Cutting a 15-site piece of the square lattice into fragments: lower bounds in the extended Hubbard model

The sites, with one orbital each, lie on a square grid:

 1   2   3           4   5
 6   7   8   9  10  11  12
            13  14  15

The 19 nearest-neighbour bonds are 1–2–3, 4–5, 6–7–…–12, 13–14–15, 1–6, 2–7, 3–8, 4–11, 5–12, 9–13, 10–14 and 11–15. The Hamiltonian is H = −t Σ hᵢⱼ + U Σ nᵢ↑nᵢ↓ + V Σ (nᵢ − 1)(nⱼ − 1), where hᵢⱼ = Σσ (c†ᵢσ cⱼσ + h.c.) hops along a bond. Here t = 1, U = 2 and V = 1 on the bonds, so energies are in units of t.

We bound E₀, the lowest energy of this finite lattice model with 15 electrons, using interacting pieces of at most six sites.

Bounds are rounded outwards (lower ones down, upper ones up, after a tiny safety margin that can shift even round values). Gaps and percentages come from the printed numbers.

From above, the best determinant found gives −15.323 and a matrix-product state of bond dimension 200 gives E₀ ≤ −15.989, with a hopping energy of −18.4. For a lower bound, put xᵢ = nᵢ − 1 and qᵢ = xᵢ²/2. Since Σxᵢ = 0, the on-site terms equal 2Σqᵢ. If H is cut into pieces, E₀ is at least the sum of their lowest eigenvalues, each taken over all electron numbers N and spins S (Anderson's bound).

Start with the bonds. Each term is shared equally among those of the 19 pieces that contain it. Like pieces share a row.

piece | how many | N, S | energy ≥
−h₁₂ + q₁ + (2/3)q₂ + x₁x₂ | 7 | 2, 0 | −2.08507
−h₁₆ + q₁ + q₆ + x₁x₆ | 3 | 2, 0 | −2.00001
−h₂₇ + (2/3)(q₂ + q₇) + x₂x₇ | 5 | 2, 0 | −2.17360
−h₄,₁₁ + q₄ + (1/2)q₁₁ + x₄x₁₁ | 3 | 2, 0 | −2.12891
−h₁₀,₁₁ + (2/3)q₁₀ + (1/2)q₁₁ + x₁₀x₁₁ | 1 | 2, 0 | −2.21916

So E₀ ≥ −7×2.08507 − 3×2.00001 − 5×2.17360 − 3×2.12891 − 2.21916 = −40.06941. The pieces' ground states disagree: ⟨q₄⟩ is 0.250 in {4, 5} but 0.266 in {4, 11} (the symmetry-averaged trial state has 0.144). Moving a little of a term to the piece where it contributes the higher energy raises the sum.

The next table tunes the shares, then adds a free-electron piece that spans the whole graph (its minimum is −Σ|one-electron levels|), and then lets overlapping pieces trade terms Sᵢ·Sⱼ, xᵢxⱼ and longer hops that cancel in the sum. A linking piece is a bond that those rings miss, with its neighbours if that makes at most six.

pieces | how many | sites in each | equal | tuned | free piece | trades | gap/hopping energy | seconds
bonds | 19 | 2 | −40.07 | −40.06 | −22.82 | −22.82 | 37% | 1.8
stars (a site and its neighbours) | 15 | 3–5 | −22.25 | −20.01 | −18.61 | −18.52 | 14% | 4.9
connected triples | 32 | 3 | −26.10 | −24.80 | −20.20 | −20.16 | 23% | 4.7
squares with linking pieces | 6 | 4–6 | −20.37 | −19.37 | −18.85 | −18.73 | 15% | 4.8
connected sets of four | 47 | 4 | −25.88 | −18.33 | −18.29 | −17.84 | 10% | 25
fused squares (joined in pairs where they share a bond) with linking pieces | 4 | 4–6 | −18.19 | −17.73 | −17.67 | −17.55 | 8.5% | 7.1

For the fused squares with linking pieces, the three steps remove 21%, 3% and 5% of the equal shares' gap. The stars end above the squares with linking pieces, although the latter have up to six sites.

Here is a whole certificate on the fused squares with linking pieces, with the shares from the column “trades” rounded. A piece's slack is its mean in the trial state less its bound.

piece | copies | N, S | energy ≥ | slack
−0.95(h₁₂ + h₆₇) − h₁₆ − 0.05h₁₈ − 0.9(h₂₃ + h₂₇) + 0.05h₃₆ − 0.55h₃₈ − 0.3h₇₈ + 2(q₁ + q₂ + q₆) + 1.55q₃ + 1.75q₇ + 0.45q₈ + x₁x₂ + x₁x₆ + x₂x₃ + x₂x₇ + x₆x₇ − 0.25x₃x₇ + 0.2x₃x₈ + 0.5x₇x₈ − 0.1S₃·S₇ − 0.25S₃·S₈ + 0.1S₇·S₈ | 1 | 6, 0 | −4.942 | 0.122
−0.25h₃₈ − 0.05(h₃,₁₀ + h₃,₁₃) − 0.45h₇₈ − 0.1(h₇,₁₀ + h₇,₁₃) − 0.9h₈₉ − 0.35h₉,₁₀ − 0.3h₉,₁₃ + 0.45q₃ + 0.25q₇ + 1.55q₈ + 1.8q₉ + 0.2q₁₀ + 0.35q₁₃ + 0.25x₃x₇ + 0.8x₃x₈ + 0.5x₇x₈ + x₈x₉ + x₉x₁₃ + 0.9x₉x₁₀ + 0.45x₁₀x₁₃ + 0.1S₃·S₇ + 0.25S₃·S₈ − 0.1S₇·S₈ + 0.3S₉·S₁₀ + 0.5(S₉·S₁₃ + S₁₀·S₁₃) | 1 | 6, 0 | −2.383 | 0.402
−(h₄₅ + h₅,₁₂) − 0.75(h₄,₁₁ + h₁₁,₁₂) + 2(q₄ + q₅ + q₁₂) + 1.65q₁₁ + x₄x₅ + x₄x₁₁ + x₅x₁₂ + x₁₁x₁₂ | 1 | 4, 0 | −2.907 | 0.466
−0.55h₉,₁₀ − 0.6h₉,₁₃ − 0.65h₁₀,₁₁ − 0.95h₁₀,₁₄ − 0.15h₁₁,₁₃ − 0.75h₁₁,₁₅ − 0.9h₁₃,₁₄ − h₁₄,₁₅ + 0.2q₉ + 1.8q₁₀ + 0.35q₁₁ + 1.65q₁₃ + 2(q₁₄ + q₁₅) + 0.1x₉x₁₀ + x₁₀x₁₁ + x₁₀x₁₄ + x₁₁x₁₅ + x₁₃x₁₄ + x₁₄x₁₅ − 0.45x₁₀x₁₃ − 0.3S₉·S₁₀ − 0.5(S₉·S₁₃ + S₁₀·S₁₃) | 1 | 6, 0 | −4.874 | 0.409
−0.05(h₁₂ + h₃₆ + h₆₇ + h₁₀,₁₄) + 0.05(h₁₈ + h₃,₁₀ + h₃,₁₃) − 0.1(h₂₃ + h₂₇ + h₈₉ + h₉,₁₀ + h₉,₁₃ + h₁₃,₁₄) − 0.2h₃₈ − 0.25(h₄,₁₁ + h₇₈ + h₁₁,₁₂ + h₁₁,₁₅) + 0.1(h₇,₁₀ + h₇,₁₃) − 0.35h₁₀,₁₁ + 0.15h₁₁,₁₃ | 1 | free | −2.534 | 0.251

So E₀ ≥ −4.942 − 2.383 − 2.907 − 4.874 − 2.534 = −17.640. The slacks add up to 1.650, which is this certificate's gap up to rounding, and 28% of that lies in the piece on {4, 5, 11, 12}. The best entry in the table of all the cuts gives −17.55 ≤ E₀ ≤ −15.989.